Ising network of six spins with a staggered mode

With Pauli matrices X, Y, Z, and no cut-off on the quanta, whose energy is the unit,
H = h + a†a + gV(a + a†), g = 0.3,
h = X₁ + X₂ + X₃ + X₄ + X₅ + X₆ − 0.25(Z₁Z₂ + Z₁Z₅ + Z₁Z₆ + Z₂Z₃ + Z₂Z₅ + Z₂Z₆ + Z₃Z₄ + Z₃Z₅ + Z₃Z₆ + Z₄Z₅ + Z₄Z₆),
V = Z₁ − Z₂ + Z₃ + Z₄ − Z₅ − Z₆.
Enclose the lowest energy E.

Bounds are rounded outwards (lower ones down, upper ones up). Gaps come from the printed numbers.

h has the lowest level −6.229. With |A|² = A†A, dropping |a + gV|² leaves h − 0.09V² ≥ −6.741, where
V² = 6 − 2(Z₁Z₂ − Z₁Z₃ − Z₁Z₄ + Z₁Z₅ + Z₁Z₆ + Z₂Z₃ + Z₂Z₄ − Z₂Z₅ − Z₂Z₆ − Z₃Z₄ + Z₃Z₅ + Z₃Z₆ + Z₄Z₅ + Z₄Z₆ − Z₅Z₆).
The bound ignores the commutators
C = [h, V] = −2i(Y₁ − Y₂ + Y₃ + Y₄ − Y₅ − Y₆),
D = [V, C] = −4(X₁ + X₂ + X₃ + X₄ + X₅ + X₆),
C†C = 24 − 8(Y₁Y₂ − Y₁Y₃ − Y₁Y₄ + Y₁Y₅ + Y₁Y₆ + Y₂Y₃ + Y₂Y₄ − Y₂Y₅ − Y₂Y₆ − Y₃Y₄ + Y₃Y₅ + Y₃Y₆ + Y₄Y₅ + Y₄Y₆ − Y₅Y₆).

Eigenstates have ⟨[H, Va]⟩ = ⟨(C − V)a − gV²⟩ = 0. Adding cg times this and its adjoint turns the square into |a + g(1 − c)V − gcC|², and leaves h − g²[(1 + c²)V² − c(1 − c)D + c²C†C]. Its lowest level, a lower bound on E for any c, is at least −6.529 at c = 0.15, −6.503 at 0.2, −6.499 at 0.25, −6.519 at 0.3 and −6.637 at 0.4 (near the best of eleven values tried, 20 ms in all). For c = 0.25 the operator is
h − 0.095625V² + 0.016875D − 0.005625C†C = −0.70875 + 0.9325(X₁ + X₂ + X₃ + X₄ + X₅ + X₆) + 0.045(Y₁Y₂ − Y₁Y₃ − Y₁Y₄ + Y₁Y₅ + Y₁Y₆ + Y₂Y₃ + Y₂Y₄ − Y₂Y₅ − Y₂Y₆ − Y₃Y₄ + Y₃Y₅ + Y₃Y₆ + Y₄Y₅ + Y₄Y₆ − Y₅Y₆) − 0.05875(Z₁Z₂ + Z₁Z₅ + Z₁Z₆ + Z₂Z₃ + Z₃Z₅ + Z₃Z₆ + Z₄Z₅ + Z₄Z₆) − 0.19125(Z₁Z₃ + Z₁Z₄ − Z₂Z₄ + Z₅Z₆) − 0.44125(Z₂Z₅ + Z₂Z₆ + Z₃Z₄).

The adiabatic bound works with the coordinate q = (a + a†)/2 instead. The zero-point energy of an oscillator of frequency κ gives a†a ≥ (1 − κ²)q² − (1 − κ)/2, and what is left can be minimized at each q. The lowest level of h + 0.6qV is concave in q, so it lies above its chords, and its slope is at most 3.6 in size. At q = 0, ±0.4, …, ±2.4 it is at least −6.229, −6.336, −6.657, −7.187, −7.908, −8.788, −9.796. With κ = 0.55 the worst piece is −6.229 − 0.2675q + 0.6975q² − 0.225, at q ≈ 0.192, so E ≥ −6.480. A finer and wider grid gives −6.455 at κ = 0.55, and a coherent state at q = 0 gives E ≤ −6.228.

Ritz gives −6.348 with 1 quantum, −6.374 with 2, −6.38434 with 4 and −6.3850048 with 8. From below, E ≥ x if every 64×64 pivot Fₙ = h + n − x − (n + 1)g²VFₙ₊₁⁻¹V is positive, where a completed square shows Fₙ ≥ n/2 for large n. With that and Ritz at 24 quanta, E is in [−6.3850061, −6.3850060] (0.1 s). Relative to the shift from h's level (≈ 0.156) the gaps are 228% (square), 73% (commutator) and 45% (adiabatic).

uncertified means | h | V² | D | C†C
lowest level at c = 0 | −6.08 | 7.32 | 23.11 | 18.53
at c = 0.25 | −6.12 | 6.82 | 23.05 | 19.85
Ritz state, with ⟨a†a⟩ ≈ 0.11 | −6.05 | 5.97 | 22.50 | 27.54

As g varies, with the lower bounds on the left:
g | square | commutator (c) | adiabatic (κ) | E | coherent state
0.075 | −6.255 | −6.242 (0.2) | −6.244 (0.97) | [−6.237, −6.236] | −6.228
0.15 | −6.337 | −6.283 (0.2) | −6.279 (0.9) | [−6.260, −6.259] | −6.228
0.225 | −6.487 | −6.360 (0.2) | −6.354 (0.75) | [−6.305, −6.304] | −6.228
0.3 | −6.741 | −6.499 (0.25) | −6.455 (0.55) | [−6.386, −6.385] | −6.228
0.45 | −8.169 | −7.884 (0.15) | −8.040 (0.05) | [−7.628, −7.627] | −7.550
0.6 | −12.677 | −12.595 (0.05) | −12.982 (0) | [−12.500, −12.499] | −12.480